Raising a lower bound with T1 and T2 operators, a few at a time: one C–C π bond and one C–O σ bond of vinyl acetate with its C2–O3 bond stretched to 2.90 Å

Vinyl acetate (C₄H₆O₂, SMILES C=COC(C)=O, with its heavy atoms numbered from the left), with its C2–O3 bond stretched from 1.38 to 2.90 Å. Bond lengths in Å: C1–C2 1.32. We keep 4 electrons in 4 atom-centred combinations of RHF/6-31G orbitals, and freeze the other 42. They are 1 = p(C2→O3), 2 = p(O3→C2), 3 = pz(C1), 4 = pz(C2).

Let a_p and b_p remove an up and a down electron from orbital p, and E_pq = a_p†a_q + b_p†b_q. Then H = Σ h_pq E_pq + ½ Σ (pq|rs) (E_pq E_rs − δ_qr E_ps) is defined by these rounded integrals, with h_pq = h_qp and (pq|rs) = (qp|rs) = (rs|pq). Any others are set to zero. That can drop small repulsion integrals. With that and the rounding, this H is only a model of the active space. Energies are in millihartree.
h11 = −1344, h22 = −1392, h33 = −1114, h44 = −1314, h12 = −57, h34 = −141
(11|11) = 604, (11|22) = 233, (11|33) = 319, (11|44) = 543, (22|22) = 741, (22|33) = 148, (22|44) = 197, (33|33) = 620, (33|44) = 330, (44|44) = 626
(12|12) = 4, (13|13) = 2, (14|14) = 35, (34|34) = 5
(11|12) = −14, (11|34) = −11, (22|12) = −5, (33|12) = −9, (33|34) = −10, (44|12) = −15, (44|34) = −10
(13|14) = −2

E₀ is the lowest energy of this finite-basis H for N↑ = 2 up and N↓ = 2 down electrons. Write u_p = a_p†a_p and d_p = b_p†b_p for the occupations. ⟨H⟩ is linear in the moments, the expectation values of normal-ordered products, which make up the reduced density matrices (RDMs). As H is real, we can take the state to be real, so that a product and its adjoint have the same moment. We also average every state over exchanging up and down, so that ⟨d1⟩ = ⟨u1⟩ and so on. Minimizing ⟨H⟩ over all values of the moments that meet a chosen set of necessary conditions is a semidefinite program, and gives a lower bound (the variational 2-RDM method, or bootstrap).

The N-representability conditions that we impose are:
- Sum rules: ⟨(N↑ − 2)X⟩ = ⟨(N↓ − 2)X⟩ = 0, where X is 1, a_p†a_q or b_p†b_q.
- The square O†O has ⟨O†O⟩ ≥ 0 for every real combination O of the operators in a chosen basis, so that their moment matrix ⟨A†B⟩ is positive semidefinite. It has a block for each way of changing N↑ and N↓, up to exchanging them: a†a (with b†b and 1), a†b, aa, ba, a†a†, a†b†, a and a†. Complete blocks give the P (pair), Q (hole pair) and G (particle–hole) conditions.

For a cubic operator O, the three-body terms cancel in the anticommutator {O†, O} = O†O + OO†, which we take as its square. So ⟨{O†, O}⟩ ≥ 0 is one more condition on the same moments (Erdahl). Cubic operators in the basis get blocks of their own, with entries ⟨{A†, B}⟩. The blocks are a†aa (with b†ba) and b†aa, which if complete give the T2 condition, and aaa and baa, which give T1. As in the T2′ condition, block a†aa can also take linear operators L′ and L″, through ⟨(O + L′)†(O + L′) + (O + L″)(O + L″)†⟩ ≥ 0. We still write this as ⟨{O†, O}⟩, counting L′ and L″ among O's terms and marking them, as in a1′ and a1″.

This H is small enough to diagonalize, so we do that first. To make a trial state, we take the main kets of the exact lowest state, and optimize and round their amplitudes. This trial state, which we don't normalize, gives an upper bound. In its kets, pq creates the singlet pair a_p†b_q† + a_q†b_p†, and pp creates a_p†b_p†.
ψ = 100|22 34⟩ + 76|22 44⟩ + 71|12 34⟩ + 53|22 33⟩ + 46|12 33⟩ + 42|12 44⟩ + 12|11 34⟩ + 9|11 33⟩ + 7|11 44⟩ + 6|14 23⟩ − 4|11 22⟩
Its energy is U ≈ −3756.822. The orbitals hold 0.49, 1.51, 0.96 and 1.04 electrons. By the gap we mean U minus the lower bound, and by a gain or loss a rise or fall of the lower bound. We also use E₀ to judge our progress and decide when to stop.

We start with every linear and quadratic operator in the basis. The bound is then −3758.955.

At each step we look for single operators or small groups that would rule out the current minimizer, and shortlist them, mainly by cheap estimates that use ψ. We try each candidate by solving again, and keep the one that raises the bound most per operator. Those that we show or work through are picked afterwards: the winner, and a sample that favours large gains and violations. Choices are made before rounding, and ties or very near ties are broken arbitrarily. Gains, losses and computed bounds follow from the rounded gaps, so a very small gain or loss shows as zero. Moments, matrix entries, weights and other diagnostics are each rounded from unrounded values, so they can disagree in the last digits, or show as zero when small. Numbers are computed in floating point unless they are called proved. Proved bounds are rounded outwards, and the windows between them come from the printed numbers. By the minimizer we mean the optimal moments, taken near their analytic centre if they aren't unique.

In tables, O combines the new operators, and perhaps some already in the basis, so that its square has a negative average at the minimizer.

Steps 1 to 3, showing only what we keep:
step | gap | add | O | ⟨{O†, O}⟩ | in ψ | gain
1 | 2.133 | b1†a4a2, b3†a2a1 | b3†a2a1 + 0.06 b1†a4a2 | −0.0012 | 0.00046 | 0.329
2 | 1.804 | b1†a3a1, b2†a4a2, b4†a4a3 | b4†a4a3 + 0.5 b1†a3a1 − 0.4 b1†a4a2 − 0.3 b2†a4a2 | −0.0070 | 0.0032 | 0.579
3 | 1.225 | b2†a4a1 | b2†a4a2 + 0.9 b1†a4a2 + 0.6 b2†a4a1 − 0.4 b1†a3a1 | −0.0045 | 0.00053 | 0.180

The dual solution is a certificate: it writes ⟨H⟩ as the bound plus nonnegative terms, such as weighted squares. A term's slack is its value in ψ, so the slacks add up to the gap and show where the bound, or ψ, falls short. In a tight certificate, an operator's square can therefore have a large weight only if the operator nearly annihilates ψ. A certificate's split into squares isn't unique, so squares that we quote in different places can come from different splits. If a square averages to −v at the minimizer, forcing it up to zero should raise the bound by about kv²/2, where k is its stiffness. A new operator often gains more than that, since it allows other squares too. One extra solve gives the stiffness of every square: 1/k = gᵀ(∇²Φ)⁻¹g, where g is the gradient of that average with respect to the independent moments, and Φ = −μ Σ log det is the interior-point solver's barrier, summed over the blocks and scalar inequalities, at the central path's point with μ = gap/200.

Step 4. The gap is 1.045. We try 22 candidates, and show 9.
(a) The minimizer has ⟨u1⟩ = 0.2492 (0.2459 in ψ). For A = b1a2a1 and B = b4a3a2,
⟨{A†, A}⟩ = 1 − 2⟨u1⟩ − ⟨u2⟩ + ⟨u1u2⟩ + ⟨u1d1⟩ + ⟨u1d2⟩ = −0.00028
⟨{A†, B}⟩ = −⟨a1†b1†b4a3⟩ = 0.009, ⟨{B†, B}⟩ = 1 − ⟨u2⟩ − ⟨u3⟩ − ⟨u4⟩ + ⟨u2u3⟩ + ⟨u2d4⟩ + ⟨u3d4⟩ = 0.37
So O = A − 0.02B has ⟨{O†, O}⟩ = −0.00049, against 0.00015 in ψ.
Adding b1a2a1 and b4a3a2 would give the enlarged matrix the lowest eigenvalue −0.00049, whose eigenvector's square has stiffness 300000, which suggests a gain of 0.036. They gain 0.035, and separately they gain 0.008 and 0.000.
(b) The minimizer has ⟨u1⟩ = 0.2492 (0.2459 in ψ). For A = b1a2a1 and B = b4a4a2,
⟨{A†, A}⟩ = 1 − 2⟨u1⟩ − ⟨u2⟩ + ⟨u1u2⟩ + ⟨u1d1⟩ + ⟨u1d2⟩ = −0.00028
⟨{A†, B}⟩ = −⟨a1†b1†b4a4⟩ = 0.007, ⟨{B†, B}⟩ = 1 − ⟨u2⟩ − 2⟨u4⟩ + ⟨u2u4⟩ + ⟨u2d4⟩ + ⟨u4d4⟩ = 0.18
So O = A − 0.04B has ⟨{O†, O}⟩ = −0.00055, against 0.00013 in ψ.
Adding b1a2a1 and b4a4a2 would give eigenvalue −0.00060 and stiffness 360000, so we expect 0.065. They gain 0.063, and separately they gain 0.008 and 0.000.
Gains from other candidates: b1†a4a1 → 0.121; b2†a3a1 → 0.047; b4†a2a1 → 0.100; b1a2a1 and b2a2a1 → 0.063; b1a2a1 and b3a4a2 → 0.039; b4a3a1, b3a3a2 and b2a4a3 → 0.000; b3a4a3 and b4a4a3 → 0.024.
We keep b1†a4a1, which takes two electrons from p(C2→O3) and pz(C2) and puts one into p(C2→O3). The new certificate has b1†a4a1 in the square of b1†a4a2 + 0.73 b2†a4a2 + 0.67 b2†a4a1 − 0.36 b1†a4a1 + …, with weight 103, and its cross terms with b1†a4a1 supply −50 of the coefficient −228 of ⟨a1†a2⟩ in ⟨H⟩.

Step 5. The gap is 0.924. We try 22 candidates, and show 10.
Terms with most slack, taking at most one from each block: the square of u4 + d4 − 0.41 a4†a3 − 0.99 + … with weight 228 has 0.46.
(a) The minimizer has ⟨d1a3†a4⟩ = 0.1145 (0.1113 in ψ; coefficient −44 in ⟨H⟩, counting every term with this moment) and ⟨u1d3⟩ = 0.139 (0.134 in ψ). For A = b3†a2a1, B = b4†a2a1 and C = b1†a4a2,
⟨{A†, A}⟩ = ⟨u3⟩ + ⟨u1u2⟩ − ⟨u1d3⟩ − ⟨u2d3⟩ = 0.0003
⟨{A†, B}⟩ = ⟨a3†a4⟩ − ⟨d1a3†a4⟩ − ⟨d2a3†a4⟩ = −0.0009, ⟨{B†, B}⟩ = ⟨u4⟩ + ⟨u1u2⟩ − ⟨u1d4⟩ − ⟨u2d4⟩ = 0.0005
⟨{A†, C}⟩ = ⟨a1†b1†b4a3⟩ = −0.009, ⟨{B†, C}⟩ = ⟨a1†b1†b4a4⟩ = −0.007, ⟨{C†, C}⟩ = ⟨u1⟩ − ⟨u1d2⟩ − ⟨u1d4⟩ + ⟨u2u4⟩ = 0.29
So O = A + 0.9B + 0.05C has ⟨{O†, O}⟩ = −0.0017, against 0.00003 in ψ.
Adding b4†a2a1 would give eigenvalue −0.0013 and stiffness 79000, so we expect 0.067. It gains 0.070.
(b) The minimizer has ⟨u1⟩ = 0.249 (0.246 in ψ). For A = b1a2a1 and B = b3a4a2,
⟨{A†, A}⟩ = 1 − 2⟨u1⟩ − ⟨u2⟩ + ⟨u1u2⟩ + ⟨u1d1⟩ + ⟨u1d2⟩ = 0.00012
⟨{A†, B}⟩ = −⟨a1†b1†b4a3⟩ = 0.0086, ⟨{B†, B}⟩ = 1 − ⟨u2⟩ − ⟨u3⟩ − ⟨u4⟩ + ⟨u2u4⟩ + ⟨u2d3⟩ + ⟨u3d4⟩ = 0.33
So O = A − 0.03B has ⟨{O†, O}⟩ = −0.00010, against 0.00016 in ψ.
Adding b1a2a1 and b3a4a2 would give eigenvalue −0.00010 and stiffness 260000, so we expect 0.001. They gain 0.002, though neither helps alone.
(c) The minimizer has ⟨u1⟩ = 0.249 (0.246 in ψ). For A = b1a2a1 and B = b2a2a1,
⟨{A†, A}⟩ = 1 − 2⟨u1⟩ − ⟨u2⟩ + ⟨u1u2⟩ + ⟨u1d1⟩ + ⟨u1d2⟩ = 0.0001
⟨{A†, B}⟩ = −⟨a1†a2⟩ + ⟨d1a1†a2⟩ + ⟨d2a1†a2⟩ = 0.0013, ⟨{B†, B}⟩ = 1 − ⟨u1⟩ − 2⟨u2⟩ + ⟨u1u2⟩ + ⟨u1d2⟩ + ⟨u2d2⟩ = 0.0007
So O = A − 0.8B has ⟨{O†, O}⟩ = −0.0015, against 0.00047 in ψ.
Adding b1a2a1 and b2a2a1 would give eigenvalue −0.00091 and stiffness 180000, so we expect 0.075. They gain 0.071, though neither helps alone.
Gains from other candidates: b1†a2a1, b2†a2a1 and b3†a3a2 → 0.033; b1†a3a2 → 0.065; b2†a3a2 → 0.019; b3†a4a3 → 0.046; b1a2a1 and b4a4a2 → 0.006; b1a3a1, b3a4a3 and b4a4a3 → 0.054; b3a4a3 and b4a4a3 → 0.015.
We keep b4†a2a1, which takes two electrons from p(C2→O3) and p(O3→C2) and puts one into pz(C2). The new certificate has b4†a2a1 in the square of b3†a2a1 + 0.87 b4†a2a1 − 0.49 b1†a4a1 + 0.14 b1†a4a2 + …, with weight 71, and its cross terms with b4†a2a1 supply 17 of the coefficient 70 of ⟨a1†b1†b4a4⟩ in ⟨H⟩.

Step 6. The gap is 0.854. We try 16 candidates, and show 7.
The minimizer has ⟨u2u4⟩ = 0.3899 (0.3930 in ψ) and ⟨u4⟩ = 0.5173 (0.5200 in ψ). For A = b1†a2a1, B = b4†a4a2, C = b3†a3a2 and D = b4†a4a1,
⟨{A†, A}⟩ = ⟨u1⟩ + ⟨u1u2⟩ − ⟨u1d1⟩ − ⟨u1d2⟩ = 0.0015
⟨{A†, B}⟩ = ⟨a1†b4†b1a4⟩ = −0.01474, ⟨{B†, B}⟩ = ⟨u4⟩ + ⟨u2u4⟩ − ⟨u2d4⟩ − ⟨u4d4⟩ = 0.3330
⟨{A†, C}⟩ = ⟨a1†b3†b1a3⟩ = 0.01460, ⟨{B†, C}⟩ = −⟨a3†b4†b3a4⟩ = −0.35111, ⟨{C†, C}⟩ = ⟨u3⟩ + ⟨u2u3⟩ − ⟨u2d3⟩ − ⟨u3d3⟩ = 0.3706
⟨{A†, D}⟩ = −⟨a1†b4†b2a4⟩ = 0.0113, ⟨{B†, D}⟩ = ⟨u4a1†a2⟩ − ⟨d4a1†a2⟩ = 0.0131, ⟨{C†, D}⟩ = 0, ⟨{D†, D}⟩ = ⟨u4⟩ + ⟨u1u4⟩ − ⟨u1d4⟩ − ⟨u4d4⟩ = 0.37
So O = A + B + 0.9C − 0.1D has ⟨{O†, O}⟩ = −0.0017, against 0.0025 in ψ.
Adding b1†a2a1, b3†a3a2, b4†a4a1 and b4†a4a2 would give eigenvalue −0.00077 and stiffness 26000, so we expect 0.008. They gain 0.011.
Other candidates:
add | lowest eigenvector of the enlarged matrix | eigenvalue −v | eigenvector's square in ψ | k | kv²/2 | gain
b1†a3a2 | 0.6 b4†a4a3 + 0.6 b2†a4a2 − 0.3 b3†a2a1 + 0.1 b1†a3a2 + … | −0.00051 | 0.00014 | 250000 | 0.033 | 0.060
b2†a3a1 | 0.6 b3†a2a1 − 0.5 b2†a4a2 − 0.4 b4†a2a1 + 0.2 b2†a3a1 + … | −0.00061 | 0.00023 | 160000 | 0.030 | 0.062
b2†a3a2 | 0.7 b4†a4a3 − 0.5 b2†a3a2 − 0.4 b1†a3a1 + 0.2 b1†a4a1 + … | −0.00060 | 0.000010 | 33000 | 0.006 | 0.019
b3†a4a1, b3†a3a2, b3†a4a2, b4†a3a1, b4†a4a1 | 0.7 b3†a4a1 + 0.6 b4†a3a1 − 0.4 b3†a4a2 − 0.2 b4†a4a1 + … | −0.0016 | 0.00025 | 180000 | 0.23 | 0.318
b3a2a1, b1a3a1, b1a3a2, b2a3a2 | 0.8 b3a2a1 − 0.4 b1a3a2 + 0.4 b2a3a2 − 0.3 b1a3a1 | −0.0012 | 0.00092 | 12000 | 0.009 | 0.010
b3a3a1, b3a4a1, b3a3a2, b4a3a2, b4a4a2 | 0.7 b3a3a2 − 0.6 b4a4a2 + 0.4 b3a3a1 − 0.2 b4a3a2 + … | −0.0016 | 0.00025 | 180000 | 0.23 | 0.318
We keep b3†a4a1, b3†a3a2, b3†a4a2, b4†a3a1 and b4†a4a1.

Step 7. The gap is 0.536. We try 22 candidates, and show 9.
Terms with most slack: the square of u4 + d4 + 0.6 u1 − 1.69 + … with weight 190 has 0.27; the square of a3†b1 + 0.78 a4†b1 + 0.57 a2†b4 − 0.46 a3†b2 + … with weight 33 has 0.12.
The minimizer has ⟨u1d3⟩ = 0.1371 (0.1339 in ψ) and ⟨d4a1†a2⟩ = 0.1948 (0.1957 in ψ; coefficient −60 in ⟨H⟩). For A = b2†a4a3, B = b1†a4a3 and C = b3†a3a1,
⟨{A†, A}⟩ = ⟨u2⟩ − ⟨u2d3⟩ − ⟨u2d4⟩ + ⟨u3u4⟩ = 0.00009
⟨{A†, B}⟩ = ⟨a1†a2⟩ − ⟨d3a1†a2⟩ − ⟨d4a1†a2⟩ = 0.00042, ⟨{B†, B}⟩ = ⟨u1⟩ − ⟨u1d3⟩ − ⟨u1d4⟩ + ⟨u3u4⟩ = 0.0007
⟨{A†, C}⟩ = ⟨a1†b2†b3a4⟩ = 0.006, ⟨{B†, C}⟩ = ⟨a1†b1†b4a3⟩ = −0.008, ⟨{C†, C}⟩ = ⟨u3⟩ + ⟨u1u3⟩ − ⟨u1d3⟩ − ⟨u3d3⟩ = 0.34
So O = A − 0.6B − 0.03C has ⟨{O†, O}⟩ = −0.00050, against 0.00015 in ψ.
Adding b1†a4a3, b2†a4a3 and b3†a3a1 would give eigenvalue −0.0010 and stiffness 50000, so we expect 0.025. They gain 0.075, and separately they gain 0.009, 0.027 and 0.004.
Other candidates:
add | eigenvector | −v | in ψ | k | kv²/2 | gain
b2†a3a1 | 0.7 b2†a4a2 − 0.5 b3†a2a1 + 0.3 b1†a4a1 − 0.2 b2†a3a1 + … | −0.00043 | 0.000079 | 290000 | 0.027 | 0.042
b2†a3a2 | 0.7 b1†a3a1 + 0.5 b2†a3a2 − 0.4 b1†a4a2 − 0.2 b2†a4a1 + … | −0.00074 | 0.000025 | 80000 | 0.022 | 0.032
b2†a4a3 | 0.8 b2†a4a3 − 0.3 b3†a4a1 − 0.3 b4†a3a1 + 0.2 b3†a4a2 + … | −0.00040 | 0.000030 | 210000 | 0.017 | 0.027
b3†a3a1 | 0.5 b3†a3a1 + 0.5 b3†a4a1 + 0.4 b4†a3a1 + 0.4 b4†a4a1 + … | −0.00063 | 0.000067 | 25000 | 0.005 | 0.004
b4†a3a2 | 0.7 b3†a4a2 + 0.5 b4†a3a2 − 0.5 b3†a4a1 + 0.2 b4†a4a1 + … | −0.00029 | 0.000061 | 780000 | 0.033 | 0.058
b4†a3a2, b4†a4a2 | 0.6 b4†a4a2 − 0.4 b4†a3a2 + 0.4 b3†a3a2 − 0.4 b3†a4a2 + … | −0.00080 | 0.000031 | 28000 | 0.009 | 0.078
b4†a4a2 | 0.7 b4†a4a2 + 0.5 b3†a3a2 − 0.4 b4†a3a1 − 0.3 b3†a4a1 + … | −0.00046 | 0.000014 | 60000 | 0.006 | 0.039
b1a2a1, b2a2a1 | 0.9 b2a2a1 − 0.4 b1a2a1 | −0.00011 | 0.00029 | 390000 | 0.002 | 0.003
We keep b4†a3a2, which takes two electrons from p(O3→C2) and pz(C1) and puts one into pz(C2). To see why b4†a3a2 and b3†a4a2 go together, note that b4†a3a2|22 33⟩ = −b3†a4a2|22 44⟩. These kets have amplitudes 53 and 76 in ψ, so they cancel in b4†a3a2 + 0.7 b3†a4a2. Its square averages to 0.0067 in ψ, against 0.12 for b4†a3a2 alone. The new certificate has b4†a3a2 in the square of b3†a4a2 − 0.75 b3†a4a1 + 0.73 b4†a3a2 − 0.36 b4†a3a1 + …, with weight 147.

Step 8. The gap is 0.478. We try 15 candidates, and show 6.
Slack in each block or other part of the certificate, leaving out any that rounds to zero: a†a 0.288, a†b 0.033, ba 0.063, a†b† 0.058, b†aa 0.036.
The minimizer has ⟨u4⟩ = 0.5174 (0.5200 in ψ) and ⟨u2u4⟩ = 0.3905 (0.3930 in ψ). For A = b4†a4a2, B = b3†a3a2, C = b4†a3a1 and D = b4†a4a1,
⟨{A†, A}⟩ = ⟨u4⟩ + ⟨u2u4⟩ − ⟨u2d4⟩ − ⟨u4d4⟩ = 0.33536
⟨{A†, B}⟩ = −⟨a3†b4†b3a4⟩ = −0.35087, ⟨{B†, B}⟩ = ⟨u3⟩ + ⟨u2u3⟩ − ⟨u2d3⟩ − ⟨u3d3⟩ = 0.36758
⟨{A†, C}⟩ = ⟨a1†a3†a4a2⟩ = 0.19217, ⟨{B†, C}⟩ = −⟨a1†b3†b4a2⟩ = −0.20177, ⟨{C†, C}⟩ = ⟨u4⟩ + ⟨u1u3⟩ − ⟨u1d4⟩ − ⟨u3d4⟩ = 0.175
⟨{A†, D}⟩ = ⟨u4a1†a2⟩ − ⟨d4a1†a2⟩ = 0.0104, ⟨{B†, D}⟩ = 0, ⟨{C†, D}⟩ = ⟨u1a3†a4⟩ − ⟨d4a3†a4⟩ = −0.126, ⟨{D†, D}⟩ = ⟨u4⟩ + ⟨u1u4⟩ − ⟨u1d4⟩ − ⟨u4d4⟩ = 0.368
So O = A + 0.87B − 0.15C − 0.08D has ⟨{O†, O}⟩ = −0.00032, against 0.000035 in ψ.
Adding b4†a4a2 would give eigenvalue −0.00081 and stiffness 20000, so we expect 0.007. It gains 0.020.
Other candidates:
add | eigenvector | −v | in ψ | k | kv²/2 | gain
b1†a2a1 | 0.7 b1†a2a1 + 0.5 b3†a4a2 + 0.4 b4†a3a2 − 0.2 b3†a4a1 + … | −0.00091 | 0.000088 | 11000 | 0.005 | 0.014
b1†a3a2 | 0.6 b2†a4a2 + 0.5 b4†a4a3 + 0.4 b1†a4a2 + 0.1 b1†a3a2 + … | −0.00036 | 0.00013 | 270000 | 0.017 | 0.021
b2†a3a1 | 0.7 b2†a4a2 − 0.4 b3†a2a1 + 0.3 b4†a2a1 − 0.2 b2†a3a1 + … | −0.00044 | 0.000093 | 200000 | 0.019 | 0.023
b3†a3a1 | 0.6 b3†a3a1 + 0.5 b3†a4a1 + 0.4 b4†a3a1 + 0.4 b4†a4a1 + … | −0.00080 | 0.000050 | 20000 | 0.006 | 0.010
b4a3a2, b3a4a2, b2a4a3 | 0.6 b3a4a2 − 0.6 b4a3a2 − 0.6 b2a4a3 | −0.00015 | 0.000002 | 78000 | 0.001 | 0.001
We keep b2†a3a1, which takes two electrons from p(C2→O3) and pz(C1) and puts one into p(O3→C2).

Step 9. The gap is 0.455. We try 14 candidates, and show 7.
add | eigenvector | −v | in ψ | k | kv²/2 | gain
b1†a2a1 | 0.7 b1†a2a1 + 0.5 b3†a4a2 + 0.4 b4†a3a2 − 0.2 b3†a4a1 + … | −0.00030 | 0.000071 | 23000 | 0.001 | 0.008
b1†a3a2 | 0.7 b4†a4a3 − 0.4 b1†a3a1 + 0.4 b2†a3a1 + 0.3 b1†a3a2 + … | −0.00033 | 0.000034 | 180000 | 0.010 | 0.019
b2†a3a2 | 0.6 b1†a3a1 − 0.5 b1†a4a2 + 0.4 b2†a3a2 − 0.3 b2†a4a1 + … | −0.000068 | 0.000036 | 170000 | <0.001 | 0.002
b3†a3a1 | 0.6 b3†a3a1 + 0.5 b4†a4a1 + 0.4 b4†a3a1 + 0.4 b3†a4a1 + … | −0.00028 | 0.000030 | 20000 | 0.001 | 0.007
b3†a4a3 | 0.7 b3†a4a3 + 0.5 b1†a4a2 + 0.4 b2†a4a1 − 0.3 b1†a4a1 + … | −0.00042 | 0.000066 | 82000 | 0.007 | 0.012
b4†a4a2 | 0.6 b4†a4a2 + 0.5 b3†a3a2 − 0.4 b3†a4a2 − 0.4 b4†a3a2 + … | −0.00033 | 0.000030 | 19000 | 0.001 | 0.012
b4a3a2, b3a4a2, b2a4a3 | 0.6 b2a4a3 + 0.6 b4a3a2 − 0.6 b3a4a2 | −0.00014 | 0.000001 | 110000 | 0.001 | 0.002
We keep b1†a3a2, which takes two electrons from p(O3→C2) and pz(C1) and puts one into p(C2→O3). Note that b1†a3a1|12 34⟩ = b1†a3a2|22 34⟩ and b1†a3a1|14 23⟩ = −b1†a3a2|22 34⟩. In ψ, |12 34⟩, |14 23⟩ and |22 34⟩ have amplitudes 71, 6 and 100, so they cancel in b1†a3a1 − 0.65 b1†a3a2. Its square averages to 0.14 in ψ, against 0.22 for b1†a3a1 alone. The new certificate has b1†a3a2 in the square of b4†a2a1 − 0.55 b1†a3a1 + 0.4 b2†a3a1 + 0.35 b1†a3a2 + 0.28 b1†a4a2 + …, with weight 116, and its cross terms with b1†a3a2 supply −22 of the coefficient −44 of ⟨d1a3†a4⟩ in ⟨H⟩.

Step 10. The gap is 0.436. We try 10 candidates, and show 6.
Gains from some candidates: b1†a2a1 → 0.001; b1†a4a3 → 0.000; b2†a3a2 → 0.009; b2†a4a3 → 0.006; b3†a4a3 → 0.005; b4†a4a2 → 0.013.
A larger group can help where its members can't. So when progress is slow, we may also add many of a block's operators at once, and repeatedly drop those that the certificate needs least. Of the groups along the way that are small enough for one step (never over 14) and keep over 15% of the gain that the pruning starts with, we take the one that gains most per operator. Blocks that are hardly violated or lack fewer than four operators are left out. A dash means that the operators added gain too little to be worth pruning, or that pruning left no such group. In block a†aa the pruning starts from only 64 of the missing operators.
block | lowest eigenvalue if complete | missing operators | gain from all | group left by pruning | its gain | per operator
a†aa | −0.0030 | 96 | 0.357 | – | – | –
b†aa | −0.00040 | 8 | 0.044 | b2†a3a2, b4†a4a2 | 0.019 | 0.010
baa | −0.00040 | 24 | 0.044 | b1a3a1, b3a3a1, b4a3a1, b1a4a1, b2a4a1, b3a4a1, b4a4a1, b2a3a2, b3a3a2, b4a3a2, b2a4a2, b3a4a2, b1a4a3, b2a4a3 | 0.021 | 0.0015
We keep b4†a4a2, which takes two electrons from p(O3→C2) and pz(C2) and puts one into pz(C2).

Step 11. The gap is 0.423. We try 11 candidates, and show 6.
Gains from some candidates: b1†a2a1 → 0.002; b2†a2a1 → 0.003; b2†a3a2 → 0.006; b2†a4a3 → 0.008; b3†a3a1 → 0.007; b3†a4a3 → 0.006.
We again add many operators at once and prune them. In block a†aa the pruning starts from only 64 of the missing operators.
block | lowest eigenvalue if complete | missing operators | gain from all | group left by pruning | its gain | per operator
a†aa | −0.0029 | 96 | 0.344 | u3a1, a3†a4a1, u4a1, u4a2, d1a2, b1†b2a2, b2†b1a1, d2a2, b3†b4a1, b3†b1a4, b4†b3a1, d4a2, a1′, a2″ | 0.055 | 0.0039
b†aa | −0.00032 | 7 | 0.031 | b1†a4a3, b2†a3a2, b2†a4a3, b3†a4a3 | 0.024 | 0.0060
baa | −0.00032 | 24 | 0.031 | b2a2a1, b1a3a1, b3a3a1, b1a4a1, b2a4a1, b4a4a1, b2a3a2, b3a3a2, b4a3a2, b2a4a2, b3a4a2, b4a4a2, b1a4a3, b2a4a3 | 0.022 | 0.0016
We keep b2†a4a3, which takes two electrons from pz(C1) and pz(C2) and puts one into p(O3→C2).

Step 12. The gap is 0.415. We try 10 candidates, and show 6.
add | eigenvector | −v | in ψ | k | kv²/2 | gain
b1†a2a1 | 0.7 b1†a2a1 + 0.5 b4†a4a2 + 0.5 b3†a3a2 + 0.2 b3†a4a1 + … | −0.000072 | 0.000011 | 110000 | <0.001 | 0.001
b1†a4a3 | 0.6 b1†a4a3 − 0.5 b2†a4a3 + 0.4 b3†a4a1 − 0.3 b3†a4a2 + … | −0.00012 | 0.000040 | 630000 | 0.005 | 0.006
b2†a2a1 | 0.5 b4†a4a2 + 0.5 b3†a3a2 + 0.5 b2†a2a1 + 0.4 b3†a4a1 + … | −0.000026 | 0.000018 | 690000 | <0.001 | 0.003
b2†a3a2 | 0.7 b2†a3a2 + 0.4 b2†a3a1 + 0.4 b1†a3a2 + 0.2 b1†a3a1 + … | −0.00013 | 0.000037 | 300000 | 0.003 | 0.004
b3†a3a1 | 0.5 b4†a4a1 + 0.5 b3†a3a1 − 0.4 b4†a4a2 − 0.4 b3†a3a2 + … | −0.000069 | 0.000018 | 1600000 | 0.004 | 0.008
b3†a4a3 | 0.5 b4†a4a3 − 0.5 b3†a4a3 − 0.5 b2†a4a2 − 0.3 b1†a4a1 + … | −0.000046 | 0.0000058 | 260000 | <0.001 | 0.003
We keep b3†a3a1, which takes two electrons from p(C2→O3) and pz(C1) and puts one into pz(C1). Note that (b3†a3a1)†|22 34⟩ = −(b4†a4a1)†|22 34⟩. So this ket of ψ is annihilated by the adjoint of b3†a3a1 + b4†a4a1. Its square averages to 0.0013 in ψ, against 0.34 for b3†a3a1 alone. The new certificate has b3†a3a1 in the square of b3†a4a2 − 0.92 b3†a4a1 + 0.82 b4†a4a1 + 0.49 b3†a3a1 + …, with weight 64.

With 19 operators added, the bound is −3757.229 and the gap is 0.407. We stop here, after trying two more steps and undoing them, because they gain little per operator. The first one's best candidate, b1†a4a3, would gain only 0.005. Adding many operators at once and pruning them gives no better small group.

To judge what completing one block would gain, we can add up kv²/2 over the negative eigenvectors that it would have at the last minimizer:
block | lowest eigenvalue | Σ kv²/2 | gain
a†aa | −0.0027 | 0.37 | 0.331
b†aa | −0.00010 | 0.001 | 0.015
aaa | 0 | 0 | 0.000
baa | −0.00010 | 0.001 | 0.015
Completing every cubic block would leave a gap of 0.074.

To see which of the first 11 choices still matter, we take each out of the final basis in turn:
operators | gain when added | loss if removed now
b1†a4a2, b3†a2a1 | 0.329 | 0.161
b1†a3a1, b2†a4a2, b4†a4a3 | 0.579 | 0.258
b2†a4a1 | 0.180 | 0.113
b1†a4a1 | 0.121 | 0.094
b4†a2a1 | 0.070 | 0.031
b3†a4a1, b3†a3a2, b3†a4a2, b4†a3a1, b4†a4a1 | 0.318 | 0.374
b4†a3a2 | 0.058 | 0.027
b2†a3a1 | 0.023 | 0.030
b1†a3a2 | 0.019 | 0.030
b4†a4a2 | 0.013 | 0.012
b2†a4a3 | 0.008 | 0.009

The sum-of-squares certificate for the conditions that we chose, rounded to rational numbers and verified in exact arithmetic, proves E₀ ≥ −3757.229. These are some of its main squares:
weight | operator | slack
171 | b4a4 + 0.88 b3a3 − 0.61 b4a3 − 0.61 b3a4 + … | 0.009
108 | d4 + 0.99 u4 + 0.74 d1 − 1.53 + … | 0.232
158 | b3†a2a1 + 0.54 b4†a2a1 − 0.53 b2†a4a2 − 0.34 b1†a4a2 + … | 0.003
135 | b3†a4a2 − 0.84 b3†a4a1 + 0.73 b4†a3a2 + 0.52 b4†a4a1 + … | 0.022
75 | b4†a2a1 − 0.88 b1†a4a1 − 0.79 b1†a3a1 + 0.64 b1†a4a2 + … | 0.004
56 | b4†a4a2 + 0.93 b3†a3a2 − 0.71 b2†a4a3 − 0.44 b4†a4a1 + … | 0.0005
Note that b4†a4a2|22 34⟩ = −b3†a3a2|22 34⟩. So this ket of ψ is annihilated by b4†a4a2 + b3†a3a2. Its square averages to 0.0013 in ψ, against 0.34 for b4†a4a2 alone.

With the trial state, we have proved −3757.229 ≤ E₀ ≤ −3756.821, a window of 0.408. Our earlier diagonalization gave E₀ ≈ −3756.827, so the lower bound is off by 0.402 and the upper by 0.006.